Casimir inequalities for the spin-3/2 Heisenberg J₂–J₃ chain

Each site n ∈ ℤ has a spin Sₙ of length 3/2 (ħ = 1), and

H = Σₙ [2 Sₙ·Sₙ₊₂ + 3 Sₙ·Sₙ₊₃].

Bound the ground-state energy per site, e, in exact rationals by adding angular momenta.

Bounds are rounded outwards (lower ones down, upper ones up), but a fraction's decimal after ≈ is rounded to the nearest. The gap and percentages come from the printed bounds, and the one after “at most” is rounded up.

Averaged over n, let x = ⟨Sₙ·Sₙ₊₂⟩ and y = ⟨Sₙ·Sₙ₊₃⟩, so that e = 2x + 3y. A block here is two groups of spins, with one coupling inside each and one between them. The pairs in a group of total length A add up to [A(A + 1) − Σs(s + 1)]/2, and groups of lengths A ≥ B have a scalar product in [−B(A + 1), AB]. A block's lowest level is a linear inequality on the means, and a linear program combines these.

Single bonds give x ≥ −15/4 and y ≥ −15/4, so e ≥ −15/2 − 45/4 = −75/4 = −18.75.

Blocks of three spins:
- S₄·(S₁ + S₂) ≥ −3/2×(3 + 1), so x + y ≥ −6 (the last optimum had −15/2).
- S₄·(S₁ + S₇) ≥ −3/2×(3 + 1), so y ≥ −3 (was −15/4).
Then e = 2(x + y) + y ≥ −12 − 3 = −15. An optimal point is x = −3, y = −3.

Blocks of four spins:
- S₄·(S₁ + S₂ + S₆) ≥ −3/2×(9/2 + 1), so 2x + y ≥ −33/4 (was −9).
- S₄·(S₁ + S₂ + S₇) ≥ −3/2×(9/2 + 1), so x + 2y ≥ −33/4 (was −9).
Then e = (1/3)(2x + y) + (4/3)(x + 2y) ≥ −11/4 − 11 = −55/4 = −13.75. An optimal point is x = −11/4, y = −11/4.

Blocks of five spins:
- S₄·(S₁ + S₂ + S₆ + S₇) ≥ −3/2×(6 + 1), so x + y ≥ −21/4 (was −11/2).
Then e = (x + y) + (x + 2y) ≥ −21/4 − 33/4 = −27/2 = −13.5. An optimal point is x = −9/4, y = −3. Such blocks of six gain nothing in x and y alone.

Bring in the uncoupled p = ⟨Sₙ·Sₙ₊₁⟩, q = ⟨Sₙ·Sₙ₊₅⟩ and r = ⟨Sₙ·Sₙ₊₆⟩, which must cancel in the end:
- With S₁ + S₂ + S₇ of length ½, 3/2, 5/2, 7/2 or 9/2, 3 S₄·(S₁ + S₂ + S₇) + S₁·S₂ + S₁·S₇ + S₂·S₇ is at least −9, −15, −17, −18 or −18, so 3x + 6y + p + q + r ≥ −18.
- With S₁ + S₂ + S₃ + S₄ + S₆ of length ½, 3/2, 5/2, 7/2, 9/2, 11/2, 13/2 or 15/2, −S₇·(S₁ + S₂ + S₃ + S₄ + S₆) + S₁·S₂ + S₁·S₃ + S₁·S₄ + S₁·S₆ + S₂·S₃ + S₂·S₄ + S₂·S₆ + S₃·S₄ + S₃·S₆ + S₄·S₆ is at least −39/4, −39/4, −35/4, −27/4, −15/4, 1/4, 21/4 or 45/4, so 3x + y + 2p − r ≥ −39/4.
- With S₁ + S₃ of length 0, 1, 2 or 3, −4 S₂·(S₁ + S₃) + 3 S₁·S₃ is at least 0 − 45/4 = −45/4, −6 − 33/4 = −57/4, −12 − 9/4 = −57/4 or −18 + 27/4 = −45/4, so 3x − 8p ≥ −57/4.
- With S₁ + S₂ of length 0, 1, 2 or 3, −2 S₇·(S₁ + S₂) + S₁·S₂ is at least 0 − 15/4 = −15/4, −3 − 11/4 = −23/4, −6 − 3/4 = −27/4 or −9 + 9/4 = −27/4, so p − 2q − 2r ≥ −27/4.
- S₁·S₆ ≤ 3/2×3/2, so q ≤ 9/4.
Then e = (139/285)(3x + 6y + p + q + r) + (7/95)(3x + y + 2p − r) + (2/19)(3x − 8p) + (59/285)(p − 2q − 2r) − (7/95)q ≥ −834/95 − 273/380 − 3/2 − 531/380 − 63/380 = −4773/380 ≈ −12.5605. An optimal point is x = −933/380, y = −51/20, p = 327/380, q = 9/4, r = 591/380.

Bring in the uncoupled t = ⟨Sₙ·Sₙ₊₄⟩, which must cancel in the end:
- With S₁ + S₂ + S₃ + S₆ of length 0, 1, 2, 3, 4, 5 or 6, −8 S₇·(S₁ + S₂ + S₃ + S₆) + 3 (S₁·S₂ + S₁·S₃ + S₁·S₆ + S₂·S₃ + S₂·S₆ + S₃·S₆) is at least −45/2, −63/2, −75/2, −81/2, −81/2, −75/2 or −63/2, so 3x + 3y − 2p − 5q − 8r − 5t ≥ −81/2.
- With S₁ + S₂ + S₆ + S₇ of length 0, 1, 2, 3, 4, 5 or 6, 4 S₄·(S₁ + S₂ + S₆ + S₇) + S₁·S₂ + S₁·S₆ + S₁·S₇ + S₂·S₆ + S₂·S₇ + S₆·S₇ is at least −15/2, −33/2, −45/2, −51/2, −55/2, −57/2 or −57/2, so 8x + 8y + 2p + 2q + r + t ≥ −57/2.
- With S₁ + S₃ + S₇ of length ½, 3/2, 5/2, 7/2 or 9/2, −7 S₂·(S₁ + S₃ + S₇) + 3 (S₁·S₃ + S₁·S₇ + S₃·S₇) is at least −21, −27, −30, −30 or −27, so 3x − 14p − 7q + 3r + 3t ≥ −30.
- With S₁ + S₇ of length 0, 1, 2 or 3, 2 S₄·(S₁ + S₇) + S₁·S₇ is at least 0 − 15/4 = −15/4, −5 − 11/4 = −31/4, −9 − 3/4 = −39/4 or −12 + 9/4 = −39/4, so 4y + r ≥ −39/4.
Then e = (947/19951)(3x + 3y − 2p − 5q − 8r − 5t) + (4294/19951)(8x + 8y + 2p + 2q + r + t) + (756/19951)(3x − 8p) + (147/19951)(3x − 14p − 7q + 3r + 3t) + (5665/19951)(4y + r) + (1412/19951)(p − 2q − 2r) ≥ −76707/39902 − 122379/19951 − 10773/19951 − 4410/19951 − 220935/79804 − 9531/19951 = −962721/79804 ≈ −12.0636.

All two-group blocks of up to six among seven consecutive spins, with 6 unknowns, stay at −962721/79804. The uncoupled p, q, r and t were picked with hindsight, by trying subsets of the means in this program's certificate.

From above, take products of blocks in which two groups at full length are coupled to their least total spin. The projection theorem gives the moments, and a bond between blocks has their product. Periods of 1, 2, 3, 4 and 6 sites were searched.
- Single spins, repeated every six sites: point S₁, S₂, S₆ up and S₃, S₄, S₅ down. Then x = (−4×9/4 + 2×9/4)/6 = −3/4 and y = −9/4, so e ≤ −33/4 = −8.25.
- Pairs: nothing lower was found.
- Up to four spins: nothing lower was found.

Numerically, weighted clusters of 6 spins certify e ≥ −12.798 (0.1 s), and a matrix-product state of bond dimension 32 certifies e ≤ −10.590 (2 s). The gap between the rational bounds −962721/79804 and −33/4 is 3.81, about 36% of |e| ≈ 10.590. By the numerical bounds, the rational lower bound's own error is at most 39% of that gap.

The matrix-product state has x = −1.4528, y = −2.5616, p = 0.9732, q = 1.3435, r = 1.7413 and t = −0.6048 (uncertified). Its excess over −962721/79804, which includes its own error, is the sum of each inequality's slack times its multiplier:

inequality | slack | multiplier | product
3x + 3y − 2p − 5q − 8r − 5t ≥ −81/2 | 8.8865 | 947/19951 | 0.4218
8x + 8y + 2p + 2q + r + t ≥ −57/2 | 2.1547 | 4294/19951 | 0.4638
3x − 8p ≥ −57/4 | 2.1060 | 756/19951 | 0.0798
3x − 14p − 7q + 3r + 3t ≥ −30 | 6.0218 | 147/19951 | 0.0444
4y + r ≥ −39/4 | 1.2449 | 5665/19951 | 0.3535
p − 2q − 2r ≥ −27/4 | 1.5536 | 1412/19951 | 0.1100

These products, from the rounded means, add up to 1.4733.

With coupling J on the y bonds, e = 2x + Jy. Keep to coupled pairs. Other blocks then matter too:
- S₃·(S₁ + S₅) ≥ −3/2×(3 + 1), so x ≥ −3.

J | optimal x, y | e ≥
0 to 2 | −3, −9/4 | −6 − (9/4)J
2 to 8 | −9/4, −3 | −9/2 − 3J